A moment bootstrap for the Hubbard model on a chain with four-rings, hexagons and four sites per cell at n = 3/8

Spin-½ electrons move on an infinite one-dimensional lattice with sites A, B, C and D in each cell. Each cell's bonds, with the far end's cell offset in brackets, are of three types:
  α: A–B, C–D
  β: A–C, B–D
  γ: B–D(1), C–A(1)
Each site has three bonds.

  H = −Σ_bonds t T_ij + Σ_sites U d_i,

with T_ij = Σ_σ (c†_iσ c_jσ + h.c.), n_i = n_i↑ + n_i↓ and d_i = n_i↑ n_i↓. Here t = 1 and U = 8. There are n = 3/8 electrons per site, or 3/2 per cell, and e is the ground-state energy per site. Which families of operators raise the lower bound on e most?

Bounds on e are rounded outwards (lower ones down, upper ones up), and a tiny safety margin can shift even round values. Gaps and percentages come from the rounded bounds.

For any operators O_a, the matrix ⟨O_a† O_b⟩ is positive semidefinite. The expectation values (moments) of a ground state averaged over the symmetries of H obey this. So the least energy of all symmetric moments that do, and that have the given density, is a lower bound, which a sum of squares certifies. Sites are named by position, so B1 is site B of cell 1. The equation of motion
  [c↑(A1), H] = −[c↑(C0) + c↑(B1) + c↑(C1)] + 8 n↓(A1) c↑(A1)
suggests which O to try.

Positive density matrices on single bonds, kept throughout, give e ≥ −1.12501. At that optimum the amplitudes g = ⟨c†_i↑ c_j↑⟩ around a site have Σg² = 3 × 0.1875² ≈ 0.105, within Pauli's limit ⟨n↑⟩(1 − ⟨n↑⟩) = 0.1875 × 0.8125 ≈ 0.152. Operators are taken from windows: those of radius 0 to 2, counted in bonds, around the sites B0 D1 hold 2, 6 and 12 sites. Taking as O every c_i and c†_i in the largest window gives −0.94351. That optimum has Σg² = 2 × 0.174² + 0.124² ≈ 0.076. The site is empty, spin up, spin down or doubly occupied with probabilities 0.625, 0.1875, 0.1875 and 0, for which Cauchy–Schwarz allows 0.1875(√0.625 + √0)² ≈ 0.117. Adding b_iσ = (2n_i,−σ − 1)c_iσ gives −0.86763. With windows of radius 0, 1 and 2 this bound is −1.12501, −1.01975 and −0.86763.

Upper bounds come from trial states. Uncorrelated sites, filled at random so as to minimize just the on-site terms, have energy 0. A Hartree–Fock state (local spins up to 0.15, hardly any net spin) gives e ≤ −0.69269. Matrix-product states of bond dimension 16, 40 and 100 give e ≤ −0.79332, −0.80078 and −0.80213. A gap is the distance from a lower bound to −0.80213, relative to the energy 0.80213 gained over the uncorrelated sites.

Each round now tries every remaining family and keeps the best. One-site operators fill the window of radius 2, and the others that of radius 1, which has 5 bonds. Here a pair i, j is a bond; a triple i, j, k is any three connected sites; l is two bonds from i; ñ_i = n_i − 1; S is the spin. Adjoints and all spin components are included. The 3-site ρ is the density matrix of the sites A0 B0 C0, A0 B0 D1 and A0 C0 A1. A ground state also has ⟨[H, O]⟩ = 0, which is tried for number-conserving O of low degree whose equation needs no new moments. Trials above a size limit were skipped. Each entry is the rise of the rounded lower bound, in percent of the distance 0.06550 from −0.86763 to the upper bound, and 0 stands for anything under 0.05.
family | new moments at first | round 1 | round 2 | round 3 | round 4 | round 5 | round 6
{n_i, n_i², S_i, c†_i c_j} | 130 | 0.2 | 0 | 1.3 | 0 | 0 | 0.1
{c_i c_i, c_i c_j} | 43 | 0 | 0 | 0.1 | 0 | 0 | 0.1
ñ_i c_j | 98 | 3.7 | 2.6 | 7.9 | kept | kept | kept
S_i c_j | 108 | 14.3 | kept | kept | kept | kept | kept
c†_i c_j c_j | 95 | 2.5 | 5.7 | 4.3 | 1.6 | 1.2 | kept
S_i S_j | 15 | 0 | 0 | 0 | 0 | 0 | 0
ñ_i ñ_j | 9 | 0 | 0 | 0 | 0 | 0 | 0
{c†_i b_j, b†_i b_j} | 129 | 0.2 | 0 | 0.4 | 0 | 0 | 0
c†_i c_j c_k | 526 | 9.1 | 9.9 | kept | kept | kept | kept
ñ_i ñ_j c_k | 406 | 0 | 0 | 3.2 | 0.3 | not tried | not tried
c_i c_l | 24 | 0 | 0 | 1.5 | 0 | 0 | 0
S_i c_l | 150 | 4.5 | 7.2 | 5.9 | 3.0 | kept | kept
3-site ρ | 221 | 3.1 | 7.1 | 5.9 | 1.1 | 0.7 | 0.6
⟨[H, O]⟩ = 0 | 0 | 0 | 0 | 0.8 | 0.9 | 0.5 | 1.7
Once c†_i c_j c_k is in, the gain from ñ_i c_j grows from 2.6% to 7.9%. Once S_i c_j is in, the gain from 3-site ρ grows from 3.1% to 7.1%. Most of what 3-site ρ offered in round 3 is also supplied by ñ_i c_j. Most of what ñ_i ñ_j c_k offered in round 3 is also supplied by ñ_i c_j.

In the ladder each row adds to those above it. The last columns are some uncertified means at one optimum. Sums and limits use their unrounded values.
added | moments | largest matrix | seconds for this solve alone | lower bound | gap | d_i | T_ij on α | T_ij on β | T_ij on γ | S_i·S_j on γ | Σg² | its Cauchy–Schwarz limit
bonds only | 26 | 4 | <0.1 | −1.12501 | 40% | 0.000 | 0.750 | 0.750 | 0.750 | 0.000 | 0.105 | 0.117
c_i | 38 | 12 | <0.1 | −0.94351 | 18% | 0.000 | 0.696 | 0.696 | 0.494 | −0.021 | 0.076 | 0.117
b_i | 66 | 24 | <0.1 | −0.86763 | 8.2% | 0.002 | 0.651 | 0.651 | 0.473 | −0.081 | 0.067 | 0.131
S_i c_j | 174 | 34 | 0.1 | −0.85825 | 7.0% | 0.004 | 0.629 | 0.629 | 0.516 | −0.024 | 0.066 | 0.134
c†_i c_j c_k | 782 | 70 | 1 | −0.85178 | 6.2% | 0.004 | 0.628 | 0.628 | 0.508 | −0.015 | 0.065 | 0.134
ñ_i c_j | 895 | 80 | 2 | −0.84663 | 5.5% | 0.004 | 0.624 | 0.624 | 0.509 | −0.013 | 0.065 | 0.135
S_i c_l | 1147 | 92 | 4 | −0.84466 | 5.3% | 0.004 | 0.621 | 0.621 | 0.512 | −0.010 | 0.065 | 0.135
c†_i c_j c_j | 1278 | 102 | 5 | −0.84390 | 5.2% | 0.004 | 0.621 | 0.621 | 0.511 | −0.010 | 0.065 | 0.135
⟨[H, O]⟩ = 0 | 1278 | 102 | 4 | −0.84281 | 5.1% | 0.005 | 0.630 | 0.630 | 0.498 | −0.010 | 0.065 | 0.136
all the others at once | 2332 | 120 | 12 | −0.84211 | 5.0% | 0.005 | 0.630 | 0.630 | 0.497 | −0.010 | 0.065 | 0.136

From the bound −0.84281 after round 6, leaving out c_i costs 0.05076; b_i costs 0.01384; c†_i c_j c_k costs 0.00528; ñ_i c_j costs 0.00299; S_i c_j costs 0.00274; c†_i c_j c_j costs 0.00149; S_i c_l costs 0.00136; ⟨[H, O]⟩ = 0 costs 0.00109.

The gap 0.03998 of the best bound splits among the terms of H by the difference of their uncertified means:
term | coefficient per site | mean in the bound | in the best trial state | part of the gap
d_i | 8 | 0.00457 | 0.00521 | 0.0051
T_ij on α bonds | −0.5 | 0.63027 | 0.62710 | 0.0016
T_ij on β bonds | −0.5 | 0.63027 | 0.62708 | 0.0016
T_ij on γ bonds | −0.5 | 0.49680 | 0.43342 | 0.0317

Result: −0.84211 ≤ e ≤ −0.80213, a gap of 5.0%. The best mean-field energy found, −0.69269, is too high by 0.10944 to 0.14942.